Local energies of the plaquette Ising ladder in a transverse field

Each cell n ∈ ℤ has two spins ½, with Pauli matrices (Xₙ, Yₙ, Zₙ) and (X′ₙ, Y′ₙ, Z′ₙ), and

H = Σₙ [−ZₙZ′ₙZₙ₊₁Z′ₙ₊₁ − 2 (ZₙZₙ₊₁ + Z′ₙZ′ₙ₊₁) − 1.5 (Xₙ + X′ₙ)].

Bound the ground-state energy per cell, e, by Barta's inequality with Jastrow functions.

Bounds are rounded outwards (lower ones down, upper ones and ⟨H⟩ up). Gaps come from the printed bounds.

No off-diagonal element in the z basis is positive. The ground state is then nonnegative, so for any ψ > 0, e is an average of the local energy Hψ/ψ per cell over configurations, and at least its minimum. A pattern lists the sites in the order 1, 1′, 2, … and repeats.

For ψ = 1 the local energy is −8 on ↑↑, −2 on ↑↑↑↓, 0 on ↑↑↓↓, −4 on ↑↑↑↑↑↓ and −8/3 on ↑↑↑↑↓↓, and a search of all patterns finds nothing lower than −8.

For ψ = Πₙ u^((1/2) (ZₙZₙ₊₁ + Z′ₙZ′ₙ₊₁)), lowering Zₙ multiplies ψ by u^(−Zₙ₋₁ − Zₙ₊₁); lowering Z′ₙ, by u^(−Z′ₙ₋₁ − Z′ₙ₊₁) (with the values before the move).

pattern | local energy | at u = 5/3
↑↑ | −5 − 3u⁻² | −6.0800
↑↑↑↓ | 1 − 1.5(u⁻² + u²) | −3.7067
↑↑↓↓ | 3 − 3u² | −5.3333
↑↑↑↑↑↓ | −2 − 1.5u⁻² − 0.5u² | −3.9289
↑↑↑↑↓↓ | −5/3 − u² | −4.4444

Each piece of the local energy depends on at most five consecutive spins, so a configuration is a path through overlapping words, and the lowest is a cycle. The table shows a few, including the lowest from a search of them all, the pattern ↑↑, so e ≥ −6.08.

For ψ = Πₙ u^((1/2) (ZₙZₙ₊₁ + Z′ₙZ′ₙ₊₁)) v^((1/2) (ZₙZₙ₊₂ + Z′ₙZ′ₙ₊₂)), lowering Zₙ multiplies ψ by u^(−Zₙ₋₁ − Zₙ₊₁) v^(−Zₙ₋₂ − Zₙ₊₂); lowering Z′ₙ, by u^(−Z′ₙ₋₁ − Z′ₙ₊₁) v^(−Z′ₙ₋₂ − Z′ₙ₊₂).

pattern | local energy | at u = 5/3, v = 6/5
↑↑ | −5 − 3u⁻²v⁻² | −5.7500
↑↑↑↓ | 1 − 1.5(u⁻²v⁻² + u²v⁻²) | −2.2685
↑↑↓↓ | 3 − 3u²v⁻² | −2.7870
↑↑↑↑↑↓ | −2 − 1.5u⁻²v⁻² − 0.5u²v² | −4.3750
↑↑↑↑↓↓ | −5/3 − u²v² | −5.6667
↑↑↑↑↓↓↓↓ | −1 − 3v² | −5.3200

With words of nine spins, the search finds no cycle below the pattern ↑↑, so e ≥ −5.75.

For ψ = Πₙ u^((1/2) (ZₙZₙ₊₁ + Z′ₙZ′ₙ₊₁)) v^((1/2) (ZₙZₙ₊₂ + Z′ₙZ′ₙ₊₂)) w^((1/2) (ZₙZₙ₊₃ + Z′ₙZ′ₙ₊₃)), lowering Zₙ multiplies ψ by u^(−Zₙ₋₁ − Zₙ₊₁) v^(−Zₙ₋₂ − Zₙ₊₂) w^(−Zₙ₋₃ − Zₙ₊₃); lowering Z′ₙ, by u^(−Z′ₙ₋₁ − Z′ₙ₊₁) v^(−Z′ₙ₋₂ − Z′ₙ₊₂) w^(−Z′ₙ₋₃ − Z′ₙ₊₃).

pattern | local energy | at u = 11/7, v = 16/13, w = 13/12
↑↑ | −5 − 3u⁻²v⁻²w⁻² | −5.6834
↑↑↑↓ | 1 − 1.5(u⁻²v⁻²w⁻² + u²v⁻²w²) | −2.2115
↑↑↓↓ | 3 − 3u²v⁻²w² | −2.7396
↑↑↑↑↑↓ | −1 − 1.5u⁻²v⁻²w⁻² − w⁻² − 0.5u²v²w⁻² | −3.7874
↑↑↑↑↑↑↓↓ | −1 − 0.75(u⁻²v²w⁻² + u²v²w²) − 1.5v⁻² | −5.6748
↑↑↑↑↓↓↓↓ | −1 − 3v² | −5.5444

With words of 13 spins, the search finds no cycle below the pattern ↑↑, so e ≥ −5.6834.

A matrix-product state of bond dimension 16 gives e ≤ −5.387. Each row below optimizes one factor for every product of z components of its type and of even degree. Distances count places in the order above. The factors printed above were simplified, so a row of the same type can do better. A gap is the distance to −5.387 as a fraction of |e| ≈ 5.387.

products | factors | e ≥ | gap | some lowest patterns | ⟨H⟩ in ψ | time
pairs, distance ≤ 1 | 2 | −8 | 49% | ↑↑, ↓↑ | −2.99999 | 0.01 s
pairs, distance ≤ 2 | 4 | −6.00001 | 11% | ↑↑, ↓↑, ↑↑↓↓ | −4.49999 | 0.02 s
pairs, distance ≤ 3 | 6 | −6.00001 | 11% | ↑↑, ↓↑, ↑↑↓↓ | −4.49999 | 0.01 s
pairs, distance ≤ 4 | 8 | −5.738 | 6.5% | ↑↑, ↓↑, ↑↑↑↑↓↓ | −4.774 | 0.04 s
pairs, distance ≤ 5 | 10 | −5.738 | 6.5% | ↑↑, ↓↑, ↑↑↑↑↓↓ | −4.774 | 0.04 s
pairs, distance ≤ 6 | 12 | −5.681 | 5.5% | ↑↑, ↓↑, ↑↑↑↑↑↑↓↓ | not computed | 0.3 s
degree ≤ 4, distance ≤ 3 | 8 | −5.725 | 6.3% | ↑↑, ↓↑, ↑↑↑↓ | −4.673 | 0.03 s
degree ≤ 4, distance ≤ 4 | 16 | −5.476 | 1.7% | ↑↑, ↑↓, ↓↑ | −5.024 | 0.09 s

So local energies and that state give −5.476 ≤ e ≤ −5.387. The lower bound comes from the optimized factors of the row “degree ≤ 4, distance ≤ 4”, by a separate certificate that is not printed. For comparison, locally translation-invariant density matrices on seven spins give e ≥ −5.446 (0.3 s), a gap of 0.059, which is 1.5 times narrower than the 0.089 of local energies. Altogether, with those density matrices, −5.446 ≤ e ≤ −5.387.